Pairing of 4 active spin-½ atoms in shells of an isotropic three-dimensional trap: quasi-spin bounds

The model keeps five levels at ε = 0, 1, 2, 3, 4 (in model units), with room for Ω = 1, 3, 6, 10, 15 time-reversed pairs. All 4 spin-½ atoms are paired (seniority 0). With p_j pairs in level j, and S₊ = Σ S_j₊ creating a pair in any state,
H = 2 p₂ + 4 p₃ + 6 p₄ + 8 p₅ − G S₊S₋, G = 0.2.
Bound the lowest energy E in this sector.

Bounds are rounded outwards (lower ones down, upper ones up), and the terms that go into them to the safe side. Gaps come from the printed numbers, unless stated otherwise.

The levels are quasi-spins 1/2, 3/2, 3, 5, 15/2, with S_j₊S_j₋ = p_j(Ω_j − p_j + 1). The Fermi sea p = (1, 1, 0, 0, 0) gives E ≤ 2 − 0.2·(1·1 + 1·3) = 1.2. The total quasi-spin is ≤ 35/2, so its Casimir gives S₊S₋ ≤ 2·34 = 68 and E ≥ 2 − 0.2·68 = −11.6. The state φ that attains 68 fills each level to 2/35, and has energy (2/35)·210 − 13.6 ≤ −1.60.

Schur complement. The state φ draws 2 of 35 places without replacement, so its energy variance is (2·33/34)·[1428/35 − (210/35)²] ≤ 9.318. Orthogonal to φ the quasi-spin is ≤ 33/2, so S₊S₋ ≤ 1·33 and H ≥ 2 − 0.2·33 = −4.6. The lower root of (−1.6 − E)(−4.6 − E) = 9.318 gives E ≥ −6.51.

Two-level pieces. Write H as a sum of four pieces, each with one step of the spectrum and a share of G, so that E is at least the sum of their minima. With q pairs above level k, a piece is tridiagonal in q, for two quasi-spins that Perron–Frobenius makes maximal.
k | piece | quasi-spins | q | lowest ≥
1 | 2 q − 0.052 S₊S₋ | 1/2, 17 | 1 to 2 | −0.091
2 | 2 q − 0.064 S₊S₋ | 2, 31/2 | 0 to 2 | −1.508
3 | 2 q − 0.056 S₊S₋ | 5, 25/2 | 0 to 2 | −1.939
4 | 2 q − 0.028 S₊S₋ | 10, 15/2 | 0 to 2 | −1.269
Piece 1 has diagonal (0.18, 0.568) and off-diagonal −0.052·(√66). Shifted by 0.091, its pivots are 0.271, 0.00046 > 0.
Piece 2 has diagonal (−0.384, −0.24, 0.16) and off-diagonal −0.064·(√186, √240). Shifted by 1.508, its pivots are 1.12, 0.590, 0.0024 > 0.
Piece 3 has diagonal (−1.008, 0.04, 1.312) and off-diagonal −0.056·(√450, √480). Shifted by 1.939, its pivots are 0.931, 0.463, 0.0013 > 0.
Summing all four, E ≥ −4.81.

Cauchy–Schwarz. With weights w = 0.1, 0.15, 0.2, 0.25, 0.3 of sum 1, S₊S₋ ≤ Σ S_j₊S_j₋/w_j, so H ≥ Σ f_j(p_j) with convex f_j:
f₁ = −(0.2/0.1) p(2 − p), increments −2.00
f₂ = 2 p − (0.2/0.15) p(4 − p), increments −2.00, 0.67, 3.33
f₃ = 4 p − (0.2/0.2) p(7 − p), increments −2.00, 0, 2.00, 4.00, 6.00, 8.00
f₄ = 6 p − (0.2/0.25) p(11 − p), increments −2.00, −0.40, 1.20, 2.80, …, 12.40
f₅ = 8 p − (0.2/0.3) p(16 − p), increments −2.00, −0.67, 0.67, 2.00, …, 16.67
The 2 smallest increments end at −2.00 (next: −2.00) and give p = (1, 1, 0, 0, 0), so E ≥ −2 − 2 + 0 + 0 + 0 ≥ −4.00.

Barta. No off-diagonal element of H is positive, so E is at least the least local energy Hψ/ψ of any ψ > 0. With the amplitude Π x_j^p_j on each placement of the 2 pairs, Hψ/ψ = Σ 2ε_j p_j − G[2 + (Σ p_j/x_j)(Σ (Ω_j − p_j) x_j)]. For x = 1, 0.523, 0.347, 0.26, 0.208, the five lowest of the 14 fillings p and the highest are
(0, 0, 0, 2, 0): 12 − 0.2·(2 + 7.6924·9.851) ≥ −3.556
(0, 0, 2, 0, 0): 8 − 0.2·(2 + 5.7637·9.677) ≥ −3.556
(1, 1, 0, 0, 0): 2 − 0.2·(2 + 2.9121·8.848) ≥ −3.554
(0, 0, 0, 0, 2): 16 − 0.2·(2 + 9.6154·9.955) ≥ −3.545
(0, 0, 0, 1, 1): 14 − 0.2·(2 + 8.6539·9.903) ≥ −3.540
(1, 0, 0, 0, 1): 8 − 0.2·(2 + 5.8077·9.163) ≥ −3.044
So E ≥ −3.556.

The projected BCS state (S₁₊ + 0.56 S₂₊ + 0.37 S₃₊ + 0.27 S₄₊ + 0.22 S₅₊)²|0⟩/2! has a squared norm of about 8.14, the t² coefficient of (1 + t) (1 + 0.3136 t)³ (1 + 0.1369 t)⁶ (1 + 0.0729 t)¹⁰ (1 + 0.0484 t)¹⁵. It has ⟨p⟩ ≈ 0.395, 0.451, 0.412, 0.371, 0.372 and, from unrounded values, Σ 2ε_j⟨p_j⟩ ≤ 7.74643 and ⟨S₊S₋⟩ ≥ 55.84843, so E ≤ 7.74643 − 0.2·55.84843 ≤ −3.4232. Barta's least and greatest local energies Hψ/ψ for a converged ψ > 0 (14 components, 10 ms) give −3.4259 ≤ E ≤ −3.4258, with ⟨p⟩ ≈ 0.397, 0.449, 0.409, 0.381, 0.363. That upper bound is a gain of 4.6258 on the sea, of which this projected state misses 0.056%.

The column G = 0.2 gives the gap from each lower bound above to −3.4258, as a share of that gain. The other two use their own gains, and retuned, unrounded bounds.
method | G = 0.05 | G = 0.2 | G = 0.8 | time
Casimir | 2632% | 177% | 23% | <1 ms
Schur | 1997% | 67% | 0.35% | <1 ms
two-level pieces | 366% | 30% | 0.70% | 50 ms
Cauchy–Schwarz | 226% | 12% | 3.9% | 60 ms
Barta | 68% | 2.8% | 0.029% | 20 ms